Temple and Schur bounds for Fe₄ as a square

All 4 sites are Fe³⁺ (s = 5/2). H = Σ J Sᵢ·Sⱼ over 4 bonds (model values, cm⁻¹):
J = 11 on 1–4
J = 10 on 2–3, 3–4
J = 8 on 1–2
Bound E(S), the lowest energy of total spin S, and find the ground state's spin.

Bounds are rounded outwards (lower ones down, upper ones up), and the squared elements w and the terms of Schur's sum are rounded up. Errors and differences come from the printed numbers.

With S(…) summing spins, H is H₀ = 10 S(1,3)·S(2,4) plus V = −2 S₁·S₂ + S₁·S₄. If S(1,3) and S(2,4) have spins a and b, H₀ has Kambe's levels ε = −5 a(a+1) − 5 b(b+1) + 5 S(S+1). Piece by piece,
  −2 S₁·S₂ ≥ −2×(5/2)×(5/2) = −12.5
  S₁·S₄ ≥ −(5/2)×(5/2 + 1) = −8.75
So V ≥ −12.5 − 8.75 = −21.25.

By Weyl, a sector's nth level is at least its nth ε − 21.25; ρ is this bound for n = 2. Its first Kambe state has ⟨H⟩ = η ≥ E, where each bond of V adds J × projection factors × the dot product of the groups it joins. V's squared elements w to other states follow from 6j symbols, and only nonzero ones are listed. Temple gives E ≥ η − Σw/(ρ − η) if η < ρ. The Schur complement gives E ≥ L if L < ρ and Σ w/(ε − 21.25 − L) ≤ η − L.

S = 0, 6 multiplets: (a, b) = (5, 5) at ε = −300, (4, 4) at −200, (3, 3) at −120, (2, 2) at −60, …
  η = −300 − 2×(1/2)×(1/2)×(−30) + 1×(1/2)×(1/2)×(−30) = −292.5, and ρ = −221.25.
  To (4, 4) at −200: w = (−2 − 1)²×275/144 = 17.1875
  Temple: E ≥ −292.5 − 17.1875/71.25 ≥ −292.742.
  Schur: L = −292.741 works, as 17.1875/71.491 ≤ 0.240415 ≤ 0.241.

S = 1, 15 multiplets: (a, b) = (5, 5) at ε = −290, (4, 5) at −240, (5, 4) at −240, (4, 4) at −190, …
  η = −290 − 2×(1/2)×(1/2)×(−29) + 1×(1/2)×(1/2)×(−29) = −282.75, and ρ = −261.25.
  To (4, 5) at −240: w = (−2 + 1)²×3/8 = 0.375
  To (5, 4) at −240: w = (−2 − 1)²×3/8 = 3.375
  To (4, 4) at −190: w = (−2 − 1)²×11/6 = 16.5
  Temple: E ≥ −282.75 − 20.25/21.5 ≥ −283.692.
  Schur: L = −283.151 works, as 0.375/21.901 + 3.375/21.901 + 16.5/71.901 ≤ 0.0172 + 0.1542 + 0.2295 = 0.4009 ≤ 0.401.

S = 2, 21 multiplets: (a, b) = (5, 5) at ε = −270, (4, 5) at −220, (5, 4) at −220, (3, 5) at −180, …
  η = −270 − 2×(1/2)×(1/2)×(−27) + 1×(1/2)×(1/2)×(−27) = −263.25, and ρ = −241.25.
  To (4, 5) at −220: w = (−2 + 1)²×13/12 < 1.084
  To (5, 4) at −220: w = (−2 − 1)²×13/12 = 9.75
  To (4, 4) at −170: w = (−2 − 1)²×91/54 < 15.17
  Temple: E ≥ −263.25 − 26.004/22 ≥ −264.432.
  Schur: L = −263.937 works, as 1.084/22.687 + 9.75/22.687 + 15.17/72.687 ≤ 0.0478 + 0.4298 + 0.2088 = 0.6864 ≤ 0.687.

Diagonalization certifies −292.676553 ≤ E(0) ≤ −292.676552. Errors from that upper end, relative to η − E ≈ −292.5 + 292.676552 = 0.176552, with Schur and Ritz keeping the lowest Kambe states exactly:
  Weyl: ≥ −321.25 (16184%)
  Temple: ≥ −292.742 (37%)
  1 state: ≥ −292.741 (37%), ≤ −292.5 (100%)
  2 states: ≥ −292.676646 (0.053%), ≤ −292.67596 (0.34%)
  3 states: ≥ −292.676554 (<0.01%), ≤ −292.676551 (<0.01%)
With the true second level, about −195.5573, in place of ρ, Temple's formula would give −292.5 − 17.1875/96.9427 ≈ −292.67730, an error of 0.42%.

For other spins Weyl gives E(3) ≥ −261.25 from (5, 5), E(4) ≥ −221.25 from (5, 5), E(5) ≥ −171.25 from (5, 5), and no less for the rest. So S = 0 is lowest, by between −283.151 + 292.676552 = 9.525552 and −282.75 + 292.676553 = 9.926553 cm⁻¹.